# Aronszajn's intermediate Hamiltonians, which keep a few squares of a positive perturbation: one N–O σ bond and two lone pairs of the anion N[O-] with the three bonds at N each 8° out of plane

The anion H₂NO⁻ (SMILES N[O-]), with the three bonds at N each 8° out of plane. Its heavy atoms lie in the xy plane. Bond lengths in Å: N–O 1.42. We keep 6 electrons in 4 localized RHF/6-31G orbitals, and freeze the other 12. Filled in the mean field: 1 = σ(N–O), 2 = p(O), 3 = pz(O). Empty: 4 = σ*(N–O). The exchange integrals (pq|pq) listed below are rounded up, to keep the repulsion positive.

H = Σ h_pq E_pq + ½ Σ (pq|rs) (E_pq E_rs − δ_qr E_ps), where E_pq = a†_p↑ a_q↑ + a†_p↓ a_q↓. It is defined by these rounded integrals, in units of 5 millihartree, with h_pq = h_qp and (pq|rs) = (qp|rs) = (rs|pq). Any others are zero.
h11 = −668, h22 = −642, h33 = −636, h44 = −547, h12 = −2, h14 = 115, h24 = 1
(11|11) = 146, (11|22) = 107, (11|33) = 107, (11|44) = 137, (22|22) = 152, (22|33) = 135, (22|44) = 122, (33|33) = 147, (33|44) = 121, (44|44) = 145
(12|12) = 6, (13|13) = 6, (14|14) = 40, (23|23) = 8, (24|24) = 7, (34|34) = 6
(11|14) = 5, (22|14) = −33, (33|14) = −32, (44|12) = 1, (44|14) = −11
(12|24) = −5, (13|34) = −5

Proved bounds are rounded outwards, and the gaps between them come from the printed numbers. Means, estimates and other approximate numbers below are rounded one at a time, so a list of them can miss its exact total in the last digit, and one that shows as zero may just be small.

Let E be the lowest energy of 6 electrons in a singlet. The plan is to write H = B + V, where B's spectrum is known and V is positive, and then to keep just enough of V. We use the whole space to decide what to keep. But the proof needs V's action on only a few states, so it also works when there are infinitely many, provided that B has only finitely many levels, and no continuum, below E. Write n1 = E_11, T12 = E_12 + E_21 and so on.

## A trial state

H is small enough to diagonalize numerically, so we use the ground state and its energy to choose a short trial state, allowing up to nine configurations and 30 determinants in all. For an upper bound, mix these configurations, where |2220⟩ means a†_1↑ a†_1↓ a†_2↑ a†_2↓ a†_3↑ a†_3↓ acting on the vacuum, and so on:
φ1 = |2220⟩
φ2 = |0222⟩
φ3 = |2022⟩
φ4 = |2202⟩
The determinant |2220⟩ has the energy −2·668 − 2·642 − 2·636 + 146 + 152 + 147 + 4·107 + 4·107 + 4·135 − 2·6 − 2·6 − 2·8 = −2091. By the Slater–Condon rules, the lower triangle of ⟨φi|H + 2091|φj⟩ is
φ1: 0
φ2: 40, 355
φ3: 7, 6, 183
φ4: 6, 6, 8, 178
Take ψ = 100 φ1 − 11 φ2 − 3 φ3 − 3 φ4. Then ⟨ψ|H + 2091|ψ⟩ = −48660 and ⟨ψ|ψ⟩ = 10139, so E ≤ −2091 − 48660/10139 ≤ −2095.79.

## Choosing the solvable part

Taking V to be the whole repulsion would leave a lowest energy of about −4031, which is far too low. So put only the repulsion of the density's fluctuation into V. That is ½ Σ (pq|rs) δE_pq δE_rs, with each δE measured from its mean in φ1, and an exact Cholesky factorization shows that it is a sum of squares. What it leaves of H is
−2286 − 47 n1 + 59.5 n2 + 58.5 n3 + 114 n4 − 2 T12 + 3 T14 + T24
Squaring a_p ± a_q and its adjoint bounds each ±T_pq by n_p + n_q, by 4 − n_p − n_q, and so by 2. Use the first if φ1 has fewer than two electrons in p and q, the second if it has more, and otherwise 2. Putting those squares into V too leaves
B = −2302 − 45 n1 + 61.5 n2 + 58.5 n3 + 114 n4

From here on, measure energies from −2091, so that the upper bound from ψ is −4.79. With the occupations written in a row, the lowest of B's 10 singlet levels are
−61 for 2220, −8.5 for 2121, −5.5 for 2211, 44 for 2022, 47 for 2112, 50 for 2202
Each square that we keep will have rank one, so adding it to B can lift only one level past a given energy. So a tight bound needs a square for each level of B below E. If no level lies between E and the energy of ψ, that is three squares.

## Keeping one square

Since V = H − B is positive, the Cauchy–Schwarz inequality gives V ≥ V|ψ⟩⟨ψ|V/⟨ψ|V|ψ⟩. More generally, for several states u,
V ≥ Σ V|u_j⟩ (S⁻¹)_jk ⟨u_k|V, with S_jk = ⟨u_j|V|u_k⟩,
because the difference is (1 − R)† V (1 − R), for R = Σ |u_j⟩ (S⁻¹)_jk ⟨u_k|V. Call B plus the right-hand side H′. It acts on each u just as H does, so it is best to start with a good trial state.
For the normalized ψ, V has a mean of about 52.2, and Vψ has a length of about 62.8, with 79% of its weight on 2220 and 21% on 0222, leaving out any smaller parts.

The lowest levels of H′ are now about −8.92, −5.50 and −4.39. In its lowest state, the part of V that has been left out has a mean of about 72.42.

## The second square

Let w be the lowest state of H′, normalized, and V′ the part of V that is left out. Adding a state χ to the u raises the energy of w by ⟨χ|V′|w⟩²/⟨χ|V′|χ⟩, but the lowest level can't rise past the present second one. For each new square, we evaluate that formula for every configuration of up to six determinants that the u don't already span. The leading candidates are those in the top three, either by that formula or by their weight in w. Here are the leading candidates out of 10 configurations, with computed values.

|2220⟩: weight 0.099 in w, raises its energy by 0.01, new lowest level −8.92
|2↑2↓⟩ − |2↓2↑⟩: weight 0.900 in w, raises its energy by 72.41, new lowest level −5.50
|↑22↓⟩ − |↓22↑⟩: weight 0.000 in w, raises its energy by 0.02, new lowest level −8.91
|↑↓22⟩ − |↓↑22⟩: weight 0.000 in w, raises its energy by 7.95, new lowest level −5.50
|0222⟩: weight 0.001 in w, raises its energy by 0.01, new lowest level −8.91

Take χ1 = |2↑2↓⟩ − |2↓2↑⟩. For the normalized χ1, V has a mean of about 80.5, and Vχ1 has a length of about 84.9, with 90% of its weight on 2121 and 10% on 1122, leaving out any smaller parts.

The lowest levels of H′ are now about −5.50, −4.87 and 44.07. In its lowest state, the part of V that has been left out has a mean of about 75.50.

## The third square

|2220⟩: weight 0.000 in w, raises its energy by 0.00, new lowest level −5.50
|22↑↓⟩ − |22↓↑⟩: weight 1.000 in w, raises its energy by 75.50, new lowest level −4.87
|2202⟩: weight 0.000 in w, raises its energy by 0.00, new lowest level −5.50
|2↑↓2⟩ − |2↓↑2⟩: weight 0.000 in w, raises its energy by 0.01, new lowest level −5.50
|↑2↓2⟩ − |↓2↑2⟩: weight 0.000 in w, raises its energy by 8.50, new lowest level −4.87

Take χ2 = |22↑↓⟩ − |22↓↑⟩. For the normalized χ2, V has a mean of about 75.5, and Vχ2 has a length of about 79.9, with 89% of its weight on 2211 and 11% on 1212, leaving out any smaller parts.

The lowest levels of H′ are now about −4.87, 44.07 and 46.96. In its lowest state, the part of V that has been left out has a mean of about 0.06.
The lowest level is now within about 12% of the upper bound, which is our rule for stopping.

## Proving the bound

Completing squares in two different orders shows that the number of levels of H′ below L is the number of levels of B below L, less the number of negative eigenvalues of the Weinstein–Aronszajn matrix
W_jk = S_jk + ⟨u_j|V (B − L)⁻¹ V|u_k⟩.
Take L = −4.88, which has three levels of B below it. With the states as written, and not normalized, the lower triangle of W is about
ψ: −5532
χ1: −4310, −3410
χ2: 0, 0, −18228
Gaussian elimination in exact arithmetic, on the unrounded matrix, gives pivots of about −5532, −53 and −18228, of which three are negative. So H′ has no level below L, and E ≥ −2091 − 4.88 = −2095.88.

## Result

So −2095.88 ≤ E ≤ −2095.79 is proved for this Hamiltonian. The window is 0.09 wide (about 0.45 millihartree), against the 4.79 by which the upper bound lies below the mean-field determinant. Diagonalizing in floating point gives E ≈ −2095.85, which isn't part of the proof.

# The same method for one N–O σ bond and two lone pairs of the anion N[O-] with the three bonds at N each 24° out of plane

The anion H₂NO⁻ (SMILES N[O-]), with the three bonds at N each 24° out of plane. Its heavy atoms lie in the xy plane. Bond lengths in Å: N–O 1.42. We keep 6 electrons in 4 localized RHF/6-31G orbitals, and freeze the other 12. Filled in the mean field: 1 = σ(N–O), 2 = p(O), 3 = pz(O). Empty: 4 = σ*(N–O). The exchange integrals (pq|pq) listed below are rounded up, to keep the repulsion positive.

H = Σ h_pq E_pq + ½ Σ (pq|rs) (E_pq E_rs − δ_qr E_ps), where E_pq = a†_p↑ a_q↑ + a†_p↓ a_q↓. It is defined by these rounded integrals, in units of 5 millihartree, with h_pq = h_qp and (pq|rs) = (qp|rs) = (rs|pq). Any others are zero.
h11 = −671, h22 = −643, h33 = −641, h44 = −542, h12 = −1, h14 = 121, h24 = 1
(11|11) = 146, (11|22) = 108, (11|33) = 108, (11|44) = 137, (22|22) = 151, (22|33) = 135, (22|44) = 120, (33|33) = 149, (33|44) = 120, (44|44) = 143
(12|12) = 6, (13|13) = 6, (14|14) = 41, (23|23) = 8, (24|24) = 6, (34|34) = 6
(11|14) = 3, (22|14) = −34, (33|14) = −33, (44|14) = −10
(12|24) = −5, (13|34) = −5

Let E be the lowest energy of 6 electrons in a singlet.

## A trial state

H is small enough to diagonalize numerically, so we use the ground state and its energy to choose a short trial state, allowing up to nine configurations and 30 determinants in all. For an upper bound, mix these configurations, where |2220⟩ means a†_1↑ a†_1↓ a†_2↑ a†_2↓ a†_3↑ a†_3↓ acting on the vacuum, and so on:
φ1 = |2220⟩
φ2 = |0222⟩
φ3 = |2202⟩
φ4 = |2022⟩
The determinant |2220⟩ has the energy −2·671 − 2·643 − 2·641 + 146 + 151 + 149 + 4·108 + 4·108 + 4·135 − 2·6 − 2·6 − 2·8 = −2100. By the Slater–Condon rules, the lower triangle of ⟨φi|H + 2100|φj⟩ is
φ1: 0
φ2: 41, 351
φ3: 6, 6, 182
φ4: 6, 6, 8, 184
Take ψ = 100 φ1 − 11 φ2 − 3 φ3 − 3 φ4. Then ⟨ψ|H + 2100|ψ⟩ = −50699 and ⟨ψ|ψ⟩ = 10139, so E ≤ −2100 − 50699/10139 ≤ −2105.00.

## Choosing the solvable part

Taking V to be the whole repulsion would leave a lowest energy of about −4055, which is far too low. So put only the repulsion of the density's fluctuation into V. That is ½ Σ (pq|rs) δE_pq δE_rs, with each δE measured from its mean in φ1, and an exact Cholesky factorization shows that it is a sum of squares. What it leaves of H is
−2296 − 46.5 n1 + 59.5 n2 + 58.5 n3 + 114 n4 − T12 + 1.5 T14 + T24
Squaring a_p ± a_q and its adjoint bounds each ±T_pq by n_p + n_q, by 4 − n_p − n_q, and so by 2. Use the first if φ1 has fewer than two electrons in p and q, the second if it has more, and otherwise 2. Putting those squares into V too leaves
B = −2305 − 45.5 n1 + 60.5 n2 + 58.5 n3 + 114 n4

From here on, measure energies from −2100, so that the upper bound from ψ is −5.00. With the occupations written in a row, the lowest of B's 10 singlet levels are
−58 for 2220, −4.5 for 2121, −2.5 for 2211, 49 for 2022
Each square that we keep will have rank one, so adding it to B can lift only one level past a given energy. So a tight bound needs a square for each level of B below E. If no level lies between E and the energy of ψ, that is one square.

## Keeping one square

For the normalized ψ, V has a mean of about 49.0, and Vψ has a length of about 61.0, with 75% of its weight on 2220 and 25% on 0222, leaving out any smaller parts.

The lowest levels of H′ are now about −6.14, −3.37 and −2.50. In its lowest state, the part of V that has been left out has a mean of about 29.89.

## The second square

Here are the leading candidates out of 10 configurations, with computed values.

|2220⟩: weight 0.596 in w, raises its energy by 0.01, new lowest level −6.14
|2↑2↓⟩ − |2↓2↑⟩: weight 0.396 in w, raises its energy by 29.86, new lowest level −5.07
|↑22↓⟩ − |↓22↑⟩: weight 0.000 in w, raises its energy by 0.03, new lowest level −6.13
|↑↓22⟩ − |↓↑22⟩: weight 0.000 in w, raises its energy by 4.24, new lowest level −5.28
|0222⟩: weight 0.008 in w, raises its energy by 0.01, new lowest level −6.14

Take χ1 = |2↑2↓⟩ − |2↓2↑⟩. For the normalized χ1, V has a mean of about 75.5, and Vχ1 has a length of about 80.9, with 87% of its weight on 2121 and 13% on 1122, leaving out any smaller parts.

The lowest levels of H′ are now about −5.07, −2.50 and 48.95. In its lowest state, the part of V that has been left out has a mean of about 0.05.
The lowest level is now within about 12% of the upper bound, which is our rule for stopping.

## Proving the bound

Take L = −5.07, which has one level of B below it. With the states as written, and not normalized, the lower triangle of W is about
ψ: 32730.0
χ1: 25690.7, 20162.4
Gaussian elimination in exact arithmetic, on the unrounded matrix, gives pivots of about 32730 and −2.9, of which one is negative. So H′ has no level below L, and E ≥ −2100 − 5.07 = −2105.07.

## Result

So −2105.07 ≤ E ≤ −2105.00 is proved for this Hamiltonian. The window is 0.07 wide (about 0.35 millihartree), against the 5 by which the upper bound lies below the mean-field determinant. Diagonalizing in floating point gives E ≈ −2105.05, which isn't part of the proof.

# The same method for one N–O σ bond and two lone pairs of the anion N[O-] with the three bonds at N each 40° out of plane

The anion H₂NO⁻ (SMILES N[O-]), with the three bonds at N each 40° out of plane. Its heavy atoms lie in the xy plane. Bond lengths in Å: N–O 1.42. We keep 6 electrons in 4 localized RHF/6-31G orbitals, and freeze the other 12. Filled in the mean field: 1 = σ(N–O), 2 = p(O), 3 = pz(O). Empty: 4 = σ*(N–O). The exchange integrals (pq|pq) listed below are rounded up, to keep the repulsion positive.

H = Σ h_pq E_pq + ½ Σ (pq|rs) (E_pq E_rs − δ_qr E_ps), where E_pq = a†_p↑ a_q↑ + a†_p↓ a_q↓. It is defined by these rounded integrals, in units of 5 millihartree, with h_pq = h_qp and (pq|rs) = (qp|rs) = (rs|pq). Any others are zero.
h11 = −664, h22 = −648, h33 = −648, h44 = −537, h12 = −2, h14 = 127, h24 = −1
(11|11) = 143, (11|22) = 108, (11|33) = 108, (11|44) = 135, (22|22) = 151, (22|33) = 136, (22|44) = 119, (33|33) = 152, (33|44) = 119, (44|44) = 141
(12|12) = 6, (13|13) = 6, (14|14) = 41, (23|23) = 8, (24|24) = 6, (34|34) = 6
(11|14) = 1, (22|14) = −35, (33|14) = −35, (44|14) = −9
(12|24) = −5, (13|34) = −5

Let E be the lowest energy of 6 electrons in a singlet.

## A trial state

H is small enough to diagonalize numerically, so we use the ground state and its energy to choose a short trial state, allowing up to nine configurations and 30 determinants in all. For an upper bound, mix these configurations, where |2220⟩ means a†_1↑ a†_1↓ a†_2↑ a†_2↓ a†_3↑ a†_3↓ acting on the vacuum, and so on:
φ1 = |2220⟩
φ2 = |0222⟩
φ3 = |2202⟩
φ4 = |2022⟩
The determinant |2220⟩ has the energy −2·664 − 2·648 − 2·648 + 143 + 151 + 152 + 4·108 + 4·108 + 4·136 − 2·6 − 2·6 − 2·8 = −2106. By the Slater–Condon rules, the lower triangle of ⟨φi|H + 2106|φj⟩ is
φ1: 0
φ2: 41, 340
φ3: 6, 6, 185
φ4: 6, 6, 8, 186
Take ψ = 100 φ1 − 12 φ2 − 3 φ3 − 3 φ4. Then ⟨ψ|H + 2106|ψ⟩ = −52293 and ⟨ψ|ψ⟩ = 10162, so E ≤ −2106 − 52293/10162 ≤ −2111.14.

## Choosing the solvable part

Taking V to be the whole repulsion would leave a lowest energy of about −4077, which is far too low. So put only the repulsion of the density's fluctuation into V. That is ½ Σ (pq|rs) δE_pq δE_rs, with each δE measured from its mean in φ1, and an exact Cholesky factorization shows that it is a sum of squares. What it leaves of H is
−2300 − 44 n1 + 56.5 n2 + 58 n3 + 112 n4 − 2 T12 − 2 T14 − T24
Squaring a_p ± a_q and its adjoint bounds each ±T_pq by n_p + n_q, by 4 − n_p − n_q, and so by 2. Use the first if φ1 has fewer than two electrons in p and q, the second if it has more, and otherwise 2. Putting those squares into V too leaves
B = −2314 − 42 n1 + 58.5 n2 + 58 n3 + 112 n4

From here on, measure energies from −2106, so that the upper bound from ψ is −5.14. With the occupations written in a row, the lowest of B's 10 singlet levels are
−59 for 2220, −5.5 for 2121, −5 for 2211, 48 for 2022, 48.5 for 2112
Each square that we keep will have rank one, so adding it to B can lift only one level past a given energy. So a tight bound needs a square for each level of B below E. If no level lies between E and the energy of ψ, that is two squares.

## Keeping one square

For the normalized ψ, V has a mean of about 49.3, and Vψ has a length of about 60.9, with 76% of its weight on 2220 and 23% on 0222, leaving out any smaller parts.

The lowest levels of H′ are now about −6.70, −5.00 and −3.95. In its lowest state, the part of V that has been left out has a mean of about 42.88.

## The second square

Here are the leading candidates out of 10 configurations, with computed values.

|2220⟩: weight 0.442 in w, raises its energy by 0.02, new lowest level −6.69
|2↑2↓⟩ − |2↓2↑⟩: weight 0.552 in w, raises its energy by 42.84, new lowest level −5.20
|↑22↓⟩ − |↓22↑⟩: weight 0.000 in w, raises its energy by 0.05, new lowest level −6.67
|↑↓22⟩ − |↓↑22⟩: weight 0.000 in w, raises its energy by 5.79, new lowest level −5.43
|0222⟩: weight 0.006 in w, raises its energy by 0.01, new lowest level −6.69

Take χ1 = |2↑2↓⟩ − |2↓2↑⟩. For the normalized χ1, V has a mean of about 77.5, and Vχ1 has a length of about 82.8, with 88% of its weight on 2121 and 12% on 1122, leaving out any smaller parts.

The lowest levels of H′ are now about −5.20, −5.00 and 47.95. In its lowest state, the part of V that has been left out has a mean of about 0.07.
The lowest level is now within about 12% of the upper bound, which is our rule for stopping.

## Proving the bound

Take L = −5.21, which has two levels of B below it. With the states as written, and not normalized, the lower triangle of W is about
ψ: −65185
χ1: 51832, −41256
Gaussian elimination in exact arithmetic, on the unrounded matrix, gives pivots of about −65185 and −41, of which two are negative. So H′ has no level below L, and E ≥ −2106 − 5.21 = −2111.21.

## Result

So −2111.21 ≤ E ≤ −2111.14 is proved for this Hamiltonian. The window is 0.07 wide (about 0.35 millihartree), against the 5.14 by which the upper bound lies below the mean-field determinant. Diagonalizing in floating point gives E ≈ −2111.18, which isn't part of the proof.

# The same method for one C–C σ bond and one C–H σ bond of methyloxirane with its C1–C2 bond stretched to 3.10 Å

Methyloxirane (C₃H₆O, SMILES CC1CO1, with its heavy atoms numbered from the left), with its C1–C2 bond stretched from 1.51 to 3.10 Å. Bond lengths in Å: C1–H6 1.09. We keep 4 electrons in 4 localized RHF/6-31G* orbitals, and freeze the other 28. Filled in the mean field: 1 = σ(C1–H6), 2 = σ(C1–C2). Empty: 3 = σ*(C1–C2), 4 = σ*(C1–H6). The exchange integrals (pq|pq) listed below are rounded up, to keep the repulsion positive.

H = Σ h_pq E_pq + ½ Σ (pq|rs) (E_pq E_rs − δ_qr E_ps), where E_pq = a†_p↑ a_q↑ + a†_p↓ a_q↓. It is defined by these rounded integrals, in units of 5 millihartree, with h_pq = h_qp and (pq|rs) = (qp|rs) = (rs|pq). Any others are zero.
h11 = −393, h22 = −260, h33 = −246, h44 = −213, h12 = −4, h13 = −4, h14 = −19, h23 = −44, h24 = −7, h34 = −8
(11|11) = 140, (11|22) = 59, (11|33) = 67, (11|44) = 127, (22|22) = 80, (22|33) = 80, (22|44) = 58, (33|33) = 86, (33|44) = 66, (44|44) = 127
(12|12) = 4, (13|13) = 5, (14|14) = 31, (23|23) = 34, (24|24) = 3, (34|34) = 4
(11|12) = −2, (11|13) = −1, (11|14) = 1, (11|23) = 27, (11|24) = 5, (22|12) = 3, (22|13) = 3, (22|14) = 10, (22|23) = −6, (22|24) = −1, (22|34) = 1, (33|12) = 3, (33|13) = 3, (33|14) = 14, (33|23) = −1, (33|24) = −1, (44|12) = −2, (44|13) = −1, (44|14) = −3, (44|23) = 26, (44|24) = 4, (44|34) = −1
(12|13) = 4, (12|14) = 3, (12|23) = 1, (12|24) = 1, (12|34) = 2, (13|14) = 2, (13|23) = 1, (13|24) = 2, (13|34) = 3, (14|23) = 8, (14|24) = −2, (14|34) = −1, (23|24) = 1, (23|34) = −2, (24|34) = 2

Let E be the lowest energy of 4 electrons in a singlet.

## A trial state

H is small enough to diagonalize numerically, so we use the ground state and its energy to choose a short trial state, allowing up to nine configurations and 30 determinants in all. For an upper bound, mix these configurations, where |20↑↓⟩ means a†_1↑ a†_1↓ a†_3↑ a†_4↓ acting on the vacuum, and so on:
φ1 = |2200⟩
φ2 = |2020⟩
φ3 = |0202⟩
φ4 = |0022⟩
φ5 = |↑↓↑↓⟩ − |↑↓↓↑⟩ − |↓↑↑↓⟩ + |↓↑↓↑⟩
φ6 = |20↑↓⟩ − |20↓↑⟩
φ7 = |2↑↓0⟩ − |2↓↑0⟩
φ8 = |↑02↓⟩ − |↓02↑⟩
φ9 = |02↑↓⟩ − |02↓↑⟩
The determinant |2200⟩ has the energy −2·393 − 2·260 + 140 + 80 + 4·59 − 2·4 = −858. By the Slater–Condon rules, the lower triangle of ⟨φi|H + 858|φj⟩ is
φ1: 0
φ2: 34, 64
φ3: 31, 0, 345
φ4: 0, 31, 34, 409
φ5: −20, −8, −8, −20, 698
φ6: 2, −20, 0, −4, −18, 350
φ7: 0, 10, 0, 0, −14, −6, 126
φ8: 0, 14, 0, 6, −16, 2, 28, 522
φ9: 4, 0, −16, −2, 2, 8, −6, −2, 536
Take ψ = 100 φ1 − 44 φ2 − 9 φ3 + 4 φ4 + 2 φ5 − 3 φ6 + 3 φ7 + φ8 − φ9. Then ⟨ψ|H + 858|ψ⟩ = −219409 and ⟨ψ|ψ⟩ = 12089, so E ≤ −858 − 219409/12089 ≤ −876.14.

## Choosing the solvable part

Taking V to be the whole repulsion would leave a lowest energy of about −1387, which is far too low. So put only the repulsion of the density's fluctuation into V. That is ½ Σ (pq|rs) δE_pq δE_rs, with each δE measured from its mean in φ1, and an exact Cholesky factorization shows that it is a sum of squares. What it leaves of H is
−676 − 85 n1 − 42.5 n2 − 16.5 n3 + 74.5 n4 − 2 T12 − T13 + 2 T14 − 1.5 T23 − T24 − 7 T34
Squaring a_p ± a_q and its adjoint bounds each ±T_pq by n_p + n_q, by 4 − n_p − n_q, and so by 2. Use the first if φ1 has fewer than two electrons in p and q, the second if it has more, and otherwise 2. Putting those squares into V too leaves
B = −695 − 83 n1 − 40.5 n2 − 23.5 n3 + 67.5 n4

From here on, measure energies from −858, so that the upper bound from ψ is −18.14. With the occupations written in a row, the lowest of B's 20 singlet levels are
−84 for 2200, −67 for 2110, −50 for 2020, −24.5 for 1210, −7.5 for 1120, 24 for 2101, 35 for 0220
Each square that we keep will have rank one, so adding it to B can lift only one level past a given energy. So a tight bound needs a square for each level of B below E. If no level lies between E and the energy of ψ, that is four squares.

## Keeping one square

For the normalized ψ, V has a mean of about 57.4, and Vψ has a length of about 65.3, with 84% of its weight on 2200, 8.4% on 0202, 3.8% on 2020 and 2.2% on 0022, leaving out any smaller parts.

The lowest levels of H′ are now about −67.04, −52.92 and −24.61. In its lowest state, the part of V that has been left out has a mean of about 129.71.

## The second square

Here are the leading candidates out of 20 configurations, with computed values.

|2200⟩: weight 0.003 in w, raises its energy by 0.84, new lowest level −66.95
|2↑↓0⟩ − |2↓↑0⟩: weight 0.996 in w, raises its energy by 129.56, new lowest level −53.02
|2020⟩: weight 0.000 in w, raises its energy by 0.11, new lowest level −67.03
|↑20↓⟩ − |↓20↑⟩: weight 0.000 in w, raises its energy by 1.50, new lowest level −66.31
|0↑↓2⟩ − |0↓↑2⟩: weight 0.000 in w, raises its energy by 5.52, new lowest level −63.60

Take χ1 = |2↑↓0⟩ − |2↓↑0⟩. For the normalized χ1, V has a mean of about 130.0, and Vχ1 has a length of about 135.9, with 91% of its weight on 2110 and 5.2% on 0112, leaving out any smaller parts.

The lowest levels of H′ are now about −53.02, −24.63 and −18.58. In its lowest state, the part of V that has been left out has a mean of about 130.88.

## The third square

|2200⟩: weight 0.165 in w, raises its energy by 124.18, new lowest level −24.63
|2020⟩: weight 0.832 in w, raises its energy by 130.76, new lowest level −24.63
|0202⟩: weight 0.000 in w, raises its energy by 0.39, new lowest level −52.76
|0022⟩: weight 0.000 in w, raises its energy by 6.03, new lowest level −49.18

Take χ2 = |2020⟩. For the normalized χ2, V has a mean of about 114.0, and Vχ2 has a length of about 125.4, with 83% of its weight on 2020, 7.3% on 2200 and 6.1% on 0022, leaving out any smaller parts.

The lowest levels of H′ are now about −24.63, −18.59 and −7.38. In its lowest state, the part of V that has been left out has a mean of about 112.49.

## The fourth square

|2200⟩: weight 0.015 in w, raises its energy by 0.09, new lowest level −24.58
|↑2↓0⟩ − |↓2↑0⟩: weight 0.979 in w, raises its energy by 112.47, new lowest level −18.79
|↑↓20⟩ − |↓↑20⟩: weight 0.000 in w, raises its energy by 7.54, new lowest level −23.79
|02↑↓⟩ − |02↓↑⟩: weight 0.000 in w, raises its energy by 1.97, new lowest level −23.66
|0202⟩: weight 0.000 in w, raises its energy by 0.03, new lowest level −24.61

Take χ3 = |↑2↓0⟩ − |↓2↑0⟩. For the normalized χ3, V has a mean of about 115.5, and Vχ3 has a length of about 121.8, with 90% of its weight on 1210, 6.9% on 1120 and 1.9% on 0211, leaving out any smaller parts.

The lowest levels of H′ are now about −18.79, −8.67 and 22.50. In its lowest state, the part of V that has been left out has a mean of about 3.09.
The lowest level is now within about 12% of the upper bound, which is our rule for stopping.

## Proving the bound

Take L = −18.79, which has four levels of B below it. With the states as written, and not normalized, the lower triangle of W is about
ψ: −2697
χ1: −126, −424
χ2: 202, −49.1, −311
χ3: −3292, −85.8, 40.2, −4253
Gaussian elimination in exact arithmetic, on the unrounded matrix, gives pivots of about −2697, −419, −288 and −62, of which four are negative. So H′ has no level below L, and E ≥ −858 − 18.79 = −876.79.

## Result

So −876.79 ≤ E ≤ −876.14 is proved for this Hamiltonian. The window is 0.65 wide (about 3.3 millihartree), against the 18.14 by which the upper bound lies below the mean-field determinant. Diagonalizing in floating point gives E ≈ −876.32, which isn't part of the proof.